A bulk donor with Rashba coupling, in a Zeeman field

In effective atomic units, H = ½p² + 0.6(σ_xp_y − σ_yp_x) − ½σ_z − 1/r, with Pauli matrices σ. Enclose E, the lowest level with J_z = L_z + σ_z/2 = 1/2 and even parity in z, in the 3D continuum.

Bounds, including intermediate ones, are rounded outwards (lower ones down, upper ones up), and each ε up to which W ≥ 0 is proved is rounded down. Gaps and percentages come from the printed numbers.

Without the attraction, H₀ has the lowest band ½p² − √((0.6p_y)² + (0.6p_x)² + 0.5²). At its minimum the spin lies along the field, and the energy is E₀ = −0.5.

Absorbing the coupling into a matrix gauge field costs at most (0.36 + 0.36)/2, so the diamagnetic inequality gives E ≥ −0.5 − 0.36 − 0.5 = −1.36. Giving 0.325p² to the attraction puts its lowest level in this sector, n = 1, at −0.5/0.65. Then the band of H₀ − 0.325p² starts at −0.6²/0.7 − 0.35·0.5²/0.72 ≥ −0.6359. Together, E ≥ −1.4052. From above, the trial function e^(−λr) with nℓ, m, spin = 1s, 0, ↑ has ⟨H⟩ = 0.5λ² − λ − 0.5, and λ = 1 gives E ≤ −1.

To prove E ≥ ε, show that H − ε has no negative eigenvalue. For a share t of the kinetic energy, write H − ε = [t(p² + λ²)/2 − 1/r] + W. The bracket is diagonal in the Sturmians, which are Coulomb functions with the common exponent λ and ⟨1/r⟩ = 1. Its entries are tλn − 1, with n = radial nodes + ℓ + 1, so only the first few are negative. If W ≥ 0, then W ≥ WP(PWP)⁻¹PW for any projector P (Aronszajn), and with P on a few Sturmians that leaves a finite matrix. For one function φ, with w = ⟨s, Wφ⟩ on each Sturmian s, the determinant changes sign, so that one negative eigenvalue is lifted, if ⟨φ, Wφ⟩ + Σw²/(tλn − 1) < 0. Sturmians left out of a table have w = 0.

Take t = 0.57, λ = 1.5 and ε = −1.21. Then the band of H₀ − 0.285p² starts at −0.6²/0.86 − 0.43·0.5²/0.72 ≥ −0.56792. That is at least ε + tλ²/2 = −0.56875, so W ≥ 0. For the single Sturmian φ with nℓ, m, spin = 1s, 0, ↑,
  Wφ = [0.645/r + 0.085 + 0.6(σ_xp_y − σ_yp_x) − ½σ_z]φ.
The table has each operator's element between s and φ at λ = 1. By scaling, w is their sum with the weights 0.085/1.5 ≈ 0.056667, 0.6 and −0.5/1.5 ≈ −0.33333, plus 0.645 for s = φ.
s (nℓ, m, spin) | overlap | σ_xp_y − σ_yp_x | σ_z | w | tλn − 1 | w²/(tλn − 1)
1s, 0, ↑ | 1 | 0 | 1 | 0.3683 | −0.145 | −0.9355
2s, 0, ↑ | −√2/2 | 0 | −√2/2 | 0.1956 | 0.71 | 0.05389
2p, 1, ↓ | 0 | −1 | 0 | −0.6000 | 0.71 | 0.5070
The last column and ⟨φ, Wφ⟩ = 0.3683 add up to −0.0063 < 0. That lifts the bracket's only negative entry, so E ≥ −1.21.

A mixture φ = Σ c·s does better, at t = 0.62, λ = 1.3 and ε = −1.146. Then the band of H₀ − 0.31p² starts at −0.6²/0.76 − 0.38·0.5²/0.72 ≥ −0.60563. That covers ε + tλ²/2 = −0.6221. With ⟨X⟩ for ⟨s, Xφ⟩ at λ = 1.3,
  w = ⟨s, Wφ⟩ = 0.494·n·c + 0.301⟨1⟩ + 0.6⟨σ_xp_y − σ_yp_x⟩ − 0.5⟨σ_z⟩.
s (nℓ, m, spin) | c | ⟨1⟩ | ⟨σ_xp_y − σ_yp_x⟩ | ⟨σ_z⟩ | w | tλn − 1 | w²/(tλn − 1)
1s, 0, ↑ | 10 | 8.236 | −2.000 | 8.236 | 2.101 | −0.194 | −22.75
2s, 0, ↑ | −1 | −6.978 | 0 | −6.978 | 0.4006 | 0.612 | 0.2622
2p, 1, ↓ | 2 | 3.077 | −10.00 | −3.077 | −1.559 | 0.612 | 3.971
3s, 0, ↑ | 0 | 0.94211 | 1.1547 | 0.94211 | 0.5053 | 1.418 | 0.1801
3p, 1, ↓ | 0 | −1.5385 | 1.4142 | 1.5385 | −0.3838 | 1.418 | 0.10
3d, 0, ↑ | 0 | 0 | −1.633 | 0 | −0.9798 | 1.418 | 0.6770
Here Σ cw = 17.49 and the last column sums to −17.56. Their total is negative, so E ≥ −1.146.

Now P takes all Sturmians with n ≤ N. The upper bound is Rayleigh–Ritz's in the same shells, with its own λ, and both are checked in interval arithmetic.
N | functions | λ | t | lower | upper | gap/binding | seconds, given λ
1 | 1 | 1.5 | 0.57 | −1.210 | −1.00 | 0.33 | 0.009
2 | 3 | 1.4 | 0.58 | −1.1449 | −1.1363 | 0.013 | 0.009
3 | 6 | 1.4 | 0.58 | −1.14318 | −1.14227 | 0.0014 | 0.009
5 | 15 | 1.4 | 0.58 | −1.14287477 | −1.1428716 | 4.9e-6 | 0.01
7 | 28 | 1.4 | 0.57 | −1.1428738425 | −1.1428738335 | 1.4e-8 | 0.01
The binding energy obeys 0.6428738335 ≤ E₀ − E ≤ 0.6428738425, and relative gaps use its lower end. The earlier lower bounds fall short of the best upper one by 34% (diamagnetic inequality), 41% (shared kinetic energy), 10% (one-function projection) and 0.49% (mixture).

Perturbation theory from −1/2 adds −0.5 at first order, and −0.36 (ℓ = 1) at second order. Its total, −1.360, is below the best lower bound by 34% of the binding energy.

At N = 3 and λ = 1.4, a small t leaves more Sturmians with tλn < 1, and a large t makes W ≥ 0 fail sooner:
t | 1/(tλ) | W ≥ 0 is proved up to ε = | lower
0.06 | 11.9 | −0.5588 | none found
0.1 | 7.14 | −0.5980 | none found
0.3 | 2.38 | −0.7942 | −1.1470
0.58 | 1.23 | −1.1429 | −1.14318
0.79 | 0.904 | −1.7043 | −1.705

The best Ritz function's moments (uncertified), with the first trial's in brackets, are ⟨1/r⟩ ≈ 1.14 (1.00), ⟨r⟩ ≈ 1.28 (1.50), ⟨σ_xp_y − σ_yp_x⟩ ≈ −0.516 (0) and ⟨σ_z⟩ ≈ 0.839 (1.00). The weights of ℓ = 0, 1 and 2 are 0.9130, 0.0805 and 0.0062, with the rest at higher ℓ.

Other levels, bounded the same way:
sector | level | lower | upper | level − E ≥ | ≤
J_z = −1/2, even in z | 1 | −0.80307 | −0.80306 | 0.33980 | 0.33982
J_z = 3/2, even in z | 1 | −0.71692 | −0.71691 | 0.42595 | 0.42597
J_z = −3/2, even in z | 1 | −0.63049 | −0.63048 | 0.51238 | 0.51240

The sector's lowest level of H + gσ_z is concave in g, and its slope is the mean ⟨σ_z⟩. So the chords between lower bounds at ±g and E ≤ −1.1428738335 enclose that mean.
g | lower at g | lower at −g | mean ≥ | ≤
0.1 | −1.0608624881 | −1.2282537879 | 0.820 | 0.854
0.01 | −1.1345054265 | −1.1512756870 | 0.8368 | 0.8402
0.002 | −1.1411974549 | −1.1445515666 | 0.83818 | 0.83887